How strongly is ¹³⁸Ba²⁺–⁸⁴Kr bound?

Let ρ = r/(3.3 Å) > 0 be the scaled separation in ¹³⁸Ba²⁺–⁸⁴Kr, and u = 1/ρ. At rotational quantum number J, in cm⁻¹,

H = −B d²/dρ² + BJ(J + 1)u² + V, B = 0.02967, V = −5960u⁴ + 12540u⁶ − 57520u⁸ + 83000u¹⁰ − 45840u¹² + 9080u¹⁴.

B belongs to the reduced mass 52.17 daltons. V was fitted to counterpoise-corrected CCSD(T) energies in a diffuse triple-zeta basis from 2.7 to 7.3 Å (rms error 0.2% of the depth), so its coefficients are not the true long-range constants. The rounded numbers define H, whose continuum starts at 0.

Bound the lowest energy E at J = 0, and find the highest J at which H has a negative eigenvalue. All claims are about this model, not about experiment.

Bounds, including the tabulated min U and any figure marked "at least" or "at most", are rounded outwards (lower ones down, upper ones up). The percentages below come from the printed numbers.

V is lowest at u = 1.0107 (r = 3.265 Å), so E ≥ −4709.29. The harmonic quantum there is 101.7. For any W(u), H = B(−d/dρ + W)(d/dρ + W) + U at J = 0, with U = V − 0.02967(W² + u² dW/du), so E ≥ min U. The wall 9080u¹⁴ keeps U bounded below only if W has degree at most 7, with a top coefficient of at most 554 in size. With a constant and one power, the bounds and their slack (the distance to the best upper bound below, −4658.5906) are:

W | min U | slack/zero-point energy (50.7)
397 − 390u | −4698 | 78%
397 − 390u² | −4686 | 54%
396 − 385u³ | −4674 | 30%
375 − 360.8u⁴ | −4664.4 | 11%
260 − 247u⁵ | −4671 | 24%
183 − 172u⁶ | −4677 | 36%
130 − 120u⁷ | −4683 | 48%

The best of these has U ≈ −4172.344 + 2068.702u⁴ + 42.820u⁵ + 12540.000u⁶ − 61382.341u⁸ + 83000.000u¹⁰ − 45840.000u¹² + 9080.000u¹⁴, with minima −4172.34 at u = 0, −4664.32 at u = 1.01 and −4663.02 at u = 1.27. Each row below adds the power for which the search found the highest bound (the time is for its last solution alone):

added | W | min U | slack | time
u⁷ | 396.432 − 395.3u⁴ + 13u⁷ | −4663.0 | 8.7% | 500 ms
u² | 301.69642 + 455.10532u² − 880.48366u⁴ + 139.22497u⁷ | −4658.5940 | 0.0067% | 300 ms

From above, ρ^1674 exp(−1689.2ρ) has ⟨uⁿ⟩ = 3378.4ⁿ(3348 − n)!/3348!. Its kinetic energy is 25.2944 and ⟨V⟩ = −6190.5226 + 13298.3599 − 62353.1844 + 92082.5004 − 52110.2574 + 10589.2381, so E ≤ −4658.571. With the same exponential, Ritz's method gives −4658.5905 with ρ^1673 to ρ^1676 and −4658.5906 with ρ^1671 to ρ^1680. The dissociation energy of ¹³⁸Ba²⁺–⁸⁴Kr thus lies in [4658.5906, 4658.5940] cm⁻¹, at least 98.9% of the well's depth. The harmonic level, min V plus half the quantum or −4658.44, is too high by at least 0.15.

Rotation unbinds the pair once 0.02967J(J + 1) + U/u² ≥ 0 everywhere. With W = 0, V/u² ≥ −4931.835, which rules out J ≥ 408. With W = 343u − 417u⁴,

U/u² ≈ −3500.8226 − 5960.0000u² + 8536.9491u³ + 12540.0000u⁴ − 62679.2866u⁶ + 83000.0000u⁸ − 45840.0000u¹⁰ + 9080.0000u¹² ≥ −4901.3319,

and 0.02967·406·407 = 4902.73014 rules out J ≥ 406. At J = 405, 60 powers of ρ give an energy of at most −13.5. So the last bound rotational level of ¹³⁸Ba²⁺–⁸⁴Kr has J = 405.

Gaps and ratios use the printed bounds unless stated. Intermediate decimals and uncertified values are each rounded from full precision, but the harmonic level uses the printed min V and quantum. The final lower bound is that of the W with 4 adjustable terms.